Effective mass along ∇z from the ground state's density, in a monoclinic lattice with space group Pc

In the infinite continuum, H = −∇² + (∇²√ρ)/√ρ has ground state √ρ, where

ρ = 1 + 0.15 C₁ − 0.1 C₂ + 0.4 C₃ − 0.2 C₄
C₁ = cos x
C₂ = sin x
C₃ = cos x cos y
C₄ = sin y sin z

The coordinates are the phases of the reciprocal basis vectors, in which ∇² = ∂x² + 0.5∂x∂z + 1.25∂y² + 1.5∂z². For small k along ∇z the lowest band is φ|k|². Bound φ = m/m*, which is also a mean-field condensate's superfluid fraction at this density.

Bounds are rounded outwards (lower ones down, upper ones up). Percentages come from the printed numbers.

For periodic u, the state √ρ exp(iκ(z + u)) has energy κ²J, where J = ⟨ρ|∇(z + u)|²⟩ is a mean over the cell. The best u is exact to order κ², so φ = min J/1.5. Subdividing the cell proves 0.39 ≤ ρ ≤ 1.61, so φ ≥ 0.39. By Cauchy–Schwarz, any conserved current also gives a lower bound. A uniform one gives φ ≥ 1/⟨1/ρ⟩ ≥ 0.92. At fixed z, ρ averages to 1, so no u(z) improves on φ ≤ 1.

Any u has a residual r = ∇·ρ∇(z + u), and correcting it would lower J by exactly ⟨r (−∇·ρ∇)⁻¹ r⟩. Replacing ρ there by its extremes puts the minimum between J − R/0.39 and J − R/1.61, where R = ⟨r (−∇²)⁻¹ r⟩. These 18 waves are needed, with −∇²f = tf:

wave | t | mean square
f₁ = cos x | 1 | 1/2
f₂ = sin x | 1 | 1/2
f₃ = sin x cos y | 2.25 | 1/4
f₄ = sin y cos z | 2.75 | 1/4
f₅ = cos y | 1.25 | 1/2
f₆ = sin(x − z) sin y | 3.25 | 1/4
f₇ = cos(x − z) sin y | 3.25 | 1/4
f₈ = cos 2x | 4 | 1/2
f₉ = sin 2x | 4 | 1/2
f₁₀ = sin(x + z) sin y | 4.25 | 1/4
f₁₁ = cos(x + z) sin y | 4.25 | 1/4
f₁₂ = cos 2x cos y | 5.25 | 1/4
f₁₃ = sin 2x cos y | 5.25 | 1/4
f₁₄ = sin 2z | 6 | 1/2
f₁₅ = cos(x − z) sin 2y | 7 | 1/4
f₁₆ = cos(x + z) sin 2y | 8 | 1/4
f₁₇ = sin 2x cos 2y | 9 | 1/4
f₁₈ = cos 2y sin 2z | 11 | 1/4

∇z·∇C₁ = −0.25 f₂, ∇z·∇C₂ = 0.25 f₁, ∇z·∇C₃ = −0.25 f₃ and ∇z·∇C₄ = 1.5 f₄. So u = 0 has r = −0.025 f₁ − 0.0375 f₂ − 0.1 f₃ − 0.3 f₄ and R = 0.025²×(1/2)/1 + 0.0375²×(1/2)/1 + 0.1²×(1/4)/2.25 + 0.3²×(1/4)/2.75 ≈ 0.010309, giving 0.9823 ≤ φ ≤ 0.9958. Next vary u in f₁, f₂, f₃ and f₄.

−∇·(C₁∇f₁) = f₈
−∇·(C₂∇f₁) = f₉
−∇·(C₃∇f₁) = f₁₂
−∇·(C₄∇f₁) = −(3/8) f₆ + (5/8) f₁₀
−∇·(C₁∇f₂) = f₉
−∇·(C₂∇f₂) = −f₈
−∇·(C₃∇f₂) = f₁₃
−∇·(C₄∇f₂) = (3/8) f₇ − (5/8) f₁₁
−∇·(C₁∇f₃) = (13/8) f₁₃
−∇·(C₂∇f₃) = (5/8) f₅ − (13/8) f₁₂
−∇·(C₃∇f₃) = (1/2) f₉ + (9/8) f₁₇
−∇·(C₄∇f₃) = (13/16) f₁₅ − (15/16) f₁₆
−∇·(C₁∇f₄) = (5/4) f₇ + (3/2) f₁₁
−∇·(C₂∇f₄) = (5/4) f₆ + (3/2) f₁₀
−∇·(C₃∇f₄) = (15/16) f₁₅ + (17/16) f₁₆
−∇·(C₄∇f₄) = (3/4) f₁₄ − (11/8) f₁₈

With coefficients c₁, c₂, c₃ and c₄, J = 1.5 + 0.025 c₁ + 0.0375 c₂ + 0.05 c₃ + 0.15 c₄ + 0.5 c₁² + 0.5 c₂² + 0.5625 c₃² + 0.6875 c₄². Near its minimum, u = −0.03 f₁ − 0.04 f₂ − 0.04 f₃ − 0.11 f₄ has J ≈ 1.489719 and
r = 0.005 f₁ + 0.0025 f₂ − 0.01 f₃ + 0.0025 f₄ − 0.0025 f₅ − 0.0115 f₆ + 0.017625 f₇ + 0.0085 f₈ + 0.011 f₉ − 0.02025 f₁₀ + 0.02975 f₁₁ + 0.0185 f₁₂ + 0.02575 f₁₃ − 0.0165 f₁₄ + 0.03475 f₁₅ + 0.05425 f₁₆ + 0.018 f₁₇ + 0.03025 f₁₈.
Then R ≈ 0.000400 (its largest parts being 23% from f₁₆, 13% from f₁₁ and 11% from f₁₅), so 0.99246 ≤ φ ≤ 0.99299. The best u has the symmetry of ∇z·∇ρ, and all such waves up to a cutoff give:

symmetrized waves in u | J/1.5 ≤ | φ ≥ | φ ≤ | width/(1 − φ) | time
7 with t ≤ 2.75 | 0.99313 | 0.99249 | 0.99298 | 6.9% | 1 ms
18 with t ≤ 5.75 | 0.99301 | 0.99265 | 0.99293 | 3.9% | 1 ms
44 with t ≤ 9 | 0.992879 | 0.992816 | 0.992864 | 0.67% | 6 ms
99 with t ≤ 16 | 0.9928549 | 0.9928477 | 0.9928532 | 0.077% | 3 ms
222 with t ≤ 27 | 0.99285164 | 0.99285134 | 0.99285157 | 0.0032% | 15 ms
466 with t ≤ 45 | 0.99285151 | 0.99285149 | 0.99285150 | 0.00014% | 35 ms

So 1.00719996 ≤ m*/m ≤ 1.00719998. Second order in ρ − 1 gives 1 − 0.010309/1.5, which is provably too high, by about 3.9% of 1 − φ. Along ∇x, φ lies in [0.96406, 0.96407], so that direction is heavier. Along ∇y, φ lies in [0.97204, 0.97205], so that direction is heavier.

Changing the modulation gives:

ρ | second order | certified φ
1 + 0.075 C₁ − 0.05 C₂ + 0.2 C₃ − 0.1 C₄ | 0.99828 | [0.99826, 0.99827]
1 − 0.1 C₂ + 0.4 C₃ − 0.2 C₄ | 0.99360 | [0.99342, 0.99343]
1 + 0.15 C₁ + 0.4 C₃ − 0.2 C₄ | 0.99334 | [0.99309, 0.99310]
1 + 0.15 C₁ − 0.1 C₂ − 0.2 C₄ | 0.99387 | [0.99375, 0.99376]
1 + 0.15 C₁ − 0.1 C₂ + 0.4 C₃ | 0.99858 | [0.99851, 0.99852]